Bounds on the spin states of a ligand-bridged chain of four spin-1/2 ions, with a hole

The cluster has seven orbitals and nine electrons, with model parameters in eV:
- ions A, B, C and D: orbital d₁ at ε = −2; U = 4
- ligands L, M and P: orbital p at ε = 0; no interaction
Each atom has Σ εᵢnᵢ + U Σ nᵢ↑nᵢ↓. The hopping −t Σσ (c†ᵢσ cⱼσ + h.c.) has t = 1 for A(d₁)–L(p), B(d₁)–L(p), B(d₁)–M(p), C(d₁)–M(p), C(d₁)–P(p) and D(d₁)–P(p).

E(S) is this finite model's lowest energy with total spin S, measured from −8 eV, the rounded minimum without hopping. Which spin is lowest, and how much of the Hilbert space does a proof need?

Bounds are rounded outwards (lower ones down, upper ones up, after a tiny safety margin that can shift even round values). Differences and percentages come from the printed numbers.

Write n(s) for an atom with n electrons and spin s. The atomic multiplets used below are
- A, B, C and D: 0(0) at 0; 1(1/2) at −2; 2(0) at 0
- L, M and P: 0 for any filling

Sort the states of spin S into classes by the multiplet on each atom, merging classes that differ by a symmetry of the bond pattern. If a state's parts have lengths xₖ, then ⟨H⟩ ≥ Σ fₖxₖ² − 2Σ τₖₗxₖxₗ, where fₖ is class k's atomic energy and τₖₗ, for l < k, is the norm of the hopping between two classes. So this comparison matrix's lowest eigenvalue bounds E(S) from below. The matrix has 136 classes for S = 1/2, 82 classes for S = 3/2 and 12 classes for S = 5/2, of which the table lists the main ones.

class | A L B M C P D | f | τ to earlier rows, S = 1/2 | τ to earlier rows, S = 3/2 | τ to earlier rows, S = 5/2 | x² at the bound, S = 1/2 | true weight
1 | 1(1/2) 2(0) 1(1/2) 1(1/2) 1(1/2) 2(0) 1(1/2) | 0 | – | – | – | 0.104 | 0.138
2 | 1(1/2) 2(0) 1(1/2) 2(0) 1(1/2) 1(1/2) 1(1/2) | 0 | – | – | – | 0.170 | 0.170
3 | 1(1/2) 1(1/2) 2(0) 2(0) 1(1/2) 1(1/2) 1(1/2) | 2 | 1.00 to 2 | 1.00 to 2 | 1.00 to 2 | 0.040 | 0.037
4 | 1(1/2) 2(0) 1(1/2) 1(1/2) 2(0) 1(1/2) 1(1/2) | 2 | 1.41 to 1, 1.00 to 2 | 1.41 to 1, 1.00 to 2 | 1.41 to 1, 1.00 to 2 | 0.084 | 0.092
5 | 1(1/2) 2(0) 1(1/2) 2(0) 0(0) 2(0) 1(1/2) | 2 | 1.73 to 1, 1.41 to 2 | 1.73 to 1, 1.41 to 2 | no such state | 0.062 | 0.070
6 | 1(1/2) 2(0) 1(1/2) 2(0) 1(1/2) 2(0) 0(0) | 2 | 1.41 to 2 | 1.41 to 2 | no such state | 0.020 | 0.018
7 | 1(1/2) 2(0) 2(0) 0(0) 1(1/2) 2(0) 1(1/2) | 2 | 1.73 to 1 | 1.73 to 1 | no such state | 0.020 | 0.027
8 | 1(1/2) 2(0) 2(0) 1(1/2) 1(1/2) 1(1/2) 1(1/2) | 2 | 1.00 to 2 | 1.00 to 2 | 1.00 to 2 | 0.028 | 0.026
9 | 2(0) 0(0) 1(1/2) 2(0) 1(1/2) 2(0) 1(1/2) | 2 | 1.41 to 2 | 1.41 to 2 | no such state | 0.028 | 0.025
10 | 2(0) 1(1/2) 1(1/2) 1(1/2) 1(1/2) 2(0) 1(1/2) | 2 | 1.41 to 1 | 1.41 to 1 | 1.41 to 1 | 0.062 | 0.062
11 | 2(0) 1(1/2) 1(1/2) 2(0) 1(1/2) 1(1/2) 1(1/2) | 2 | 1.00 to 2 | 1.00 to 2 | 1.00 to 2 | 0.050 | 0.043
12 | 1(1/2) 1(1/2) 2(0) 1(1/2) 2(0) 1(1/2) 1(1/2) | 4 | 1.41 to 3, 1.41 to 4 | 1.41 to 3, 1.41 to 4 | 1.41 to 3, 1.41 to 4 | 0.013 | 0.013
13 | 2(0) 0(0) 2(0) 1(1/2) 1(1/2) 2(0) 1(1/2) | 4 | 1.41 to 4, 1.00 to 9, 1.41 to 10 | 1.41 to 4, 1.00 to 9, 1.41 to 10 | no such state | 0.023 | 0.022
14 | 2(0) 1(1/2) 1(1/2) 1(1/2) 2(0) 1(1/2) 1(1/2) | 4 | 1.00 to 4, 1.00 to 10, 1.00 to 11 | 1.00 to 4, 1.00 to 10, 1.00 to 11 | 1.00 to 4, 1.00 to 10, 1.00 to 11 | 0.023 | 0.021
the rest | … | … | … | … | … | 0.273 | 0.236

With their entries unrounded, the whole matrices' lowest eigenvalues are at least −4.471, −4.222 and −1.834. Next, keep all states below a cut in f. Alone they give an upper bound. Keeping their coupling to the rest, whose own block is replaced by floors from its comparison matrix, gives a lower bound. For S = 1/2 the cuts keep 15, 107 and 281 of 490 states. The last row is a verified diagonalization, and the others took 2.2 s in all.

method | E(1/2) | E(3/2) | E(5/2)
classes by charge alone | ≥ −4.471 | ≥ −4.222 | ≥ −1.834
classes by multiplet | ≥ −4.471 | ≥ −4.222 | ≥ −1.834
cut at 1 eV | [−4.471, 0.001] | [−4.222, 0.001] | [−1.834, 0.001]
cut at 3 eV | [−4.471, −2.818] | [−4.199, −2.793] | [−1.834, −1.532]
cut at 6 eV | [−4.266, −3.707] | [−3.661, −3.528] | [−1.834, −1.833]
all states | [−4.0518, −4.0517] | [−3.6363, −3.6362] | [−1.8331, −1.8330]

For S = 1/2 the multiplet bound misses the last row's upper end by 0.4193 eV, or 10% of |E(1/2)|, which measures the gain from hopping. Making the true state's couplings between classes all negative changes nothing, so the slack comes from its parts not attaining the norms and floors. The ground state is a doublet, and the quartet is 415.4 to 415.6 meV higher. Given its upper bound, the rows down to the cut at 6 eV already exclude the other spins shown.

With every hopping scaled, the bound by multiplet and a numerical eigenvector give these brackets.

factor | E(1/2) | E(3/2) | E(5/2) | width/|E(1/2)|
0.25 | [−0.430, −0.389] | [−0.429, −0.379] | [−0.16220, −0.16219] | 11%
0.5 | [−1.475, −1.334] | [−1.452, −1.269] | [−0.58620, −0.58619] | 11%
1.5 | [−7.989, −7.280] | [−7.334, −6.297] | [−3.29173, −3.29172] | 9.7%
2 | [−11.694, −10.707] | [−10.564, −9.075] | [−4.82843, −4.82842] | 9.2%